Is there a gap in a qutrit chain with the moves 01 ↔ 10 and 12 ↔ 21?

Each site of an infinite chain has the states |0⟩, |1⟩, |2⟩, and H = Σhᵢ, where hᵢ acts on 2 consecutive sites as P₁ + P₂ + P₃, with orthogonal projectors on
P₁: |01⟩ − 2|10⟩
P₂: 3|12⟩ − 2|21⟩
P₃: the span of |02⟩, |20⟩, |22⟩
Bound Δ, the infimum of the positive spectrum over all finite defects and domain walls between zero-energy states.

All bounds are rounded outwards (lower ones down, upper ones up). The percentage after “at least” comes from the printed bounds, and is rounded down.

The moves conserve the counts N(1) and N(2). Up to period 3, the repeating patterns on which no term acts are 0 and 1.

Upper bounds. H maps a finite defect in such patterns only to other shapes and positions of it, and any positive level among these is at least Δ (z is the Bloch phase per step, tried at ±1). A search of hundreds of defects for low levels gave these examples:
- …000 1 000… only hops, in steps of 1. On it 5H = 5 − 2z − 2z⁻¹. At z = 1 this is 1/5.
- …111 2 111… only hops, in steps of 1. On it 13H = 13 − 6z − 6z⁻¹. At z = 1 this is 1/13.

On 3 sites, h₁+h₂ splits the strings on which it acts into connected classes:
001 010 100 (and 1 more with this spectrum): [[1,−2,0], [−2,5,−2], [0,−2,4]]/5, eigenvalues 0, 3/5, 7/5
002 (and 1 more with this spectrum): 1
012 021 102: [[58,−30,−26], [−30,85,0], [−26,0,117]]/65, characteristic polynomial (x − 2)(65x² − 130x + 49), eigenvalues (65 − 4√65)/65, (65 + 4√65)/65, 2
020 (and 4 more with this spectrum): 2
112 121 211: [[9,−6,0], [−6,13,−6], [0,−6,4]]/13, eigenvalues 0, 7/13, 19/13
120 201 210: [[110,0,−30], [0,78,−26], [−30,−26,72]]/65, characteristic polynomial (x − 2)(65x² − 130x + 56), eigenvalues (65 − 3√65)/65, (65 + 3√65)/65, 2
122 212 221: [[22,−6,0], [−6,13,−6], [0,−6,17]]/13, eigenvalues 7/13, 19/13, 2

Lower bounds. Let εₘ be the least nonzero level of m consecutive terms with open ends. Terms more than 1 apart commute, so their products are ≥ 0, and ‖h‖ ≤ 1. Squaring the block and adding its translates, as Knabe did, then gives Δ ≥ (mεₘ − 1)/(m − 1). Gosset and Mozgunov's weights j(m + 1 − j) on the terms give (ε₇ − 1/12) at m = 7. A semidefinite program also finds a γ for which H² − γH splits into positive m-term pieces and positive distant products, so Δ ≥ γ.
m | largest matrix | εₘ ≥ | in the class of | Knabe | Gosset–Mozgunov | unknowns in the program | γ | seconds
2 | 3 | 0.5038 | 012 | 0.0076 | 0.0076 | 5 | 0.0769230 | 0.07
3 | 6 | 0.3176 | 0112 | none | 0.0244 | – | not run | 0.04
4 | 10 | 0.2310 | 01112 | none | 0.0369 | – | not run | 0.07
5 | 20 | 0.1842 | 011112 | none | 0.0452 | – | not run | 0.1
6 | 35 | 0.1562 | 0111112 | none | 0.0508 | – | not run | 0.2
7 | 70 | 0.1380 | 01111112 | none | 0.0546 | – | not run | 0.6

A short certificate, checked exactly, is M = {h₁,h₂} + ΣᵢΣ_P aᵢ(P) Pᵢ ≥ 0, where h = ΣP:
projector | a₁, a₂ | 1 − Σa
P₁ | 1/2, 11/26 | 1/13
P₂ | 6/13, 6/13 | 1/13
P₃ | 2/3, 10/39 | 1/13
The anticommutators have total weight 1 at distance 1, as in H², and farther terms commute and have products ≥ 0. So the translates of M add up to at most H² − (1/13)H, and Δ ≥ 1/13. On each class of connected states on which a term acts, M is
001 010 100 (and 1 more with this spectrum): [[55,−162,104], [−162,493,−338], [104,−338,260]]/650, characteristic polynomial x(32500x² − 40400x + 1407), eigenvalues 0, 0.0359, 1.21
002: 10/39
012 021 102: [[3531,−3888,−4446], [−3888,7220,936], [−4446,936,11440]]/5070, eigenvalues 0.00930, 1.53, 2.84
020 (and 4 more with this spectrum): 38/13
112 121 211: [[54,−90,36], [−90,150,−60], [36,−60,24]]/169, eigenvalues 0 (×2), 228/169
120 201 210: [[9940,936,−5292], [936,5837,−3510], [−5292,−3510,4932]]/5070, eigenvalues 0.0692, 1.22, 2.80
122 212 221: [[994,−504,108], [−504,450,−414], [108,−414,722]]/507, eigenvalues 0.0172, 1.42, 2.84
200: 2/3

The certificate meets the last defect's level, so Δ = 1/13 exactly. The level ε₇ exceeds Δ by at least 79%.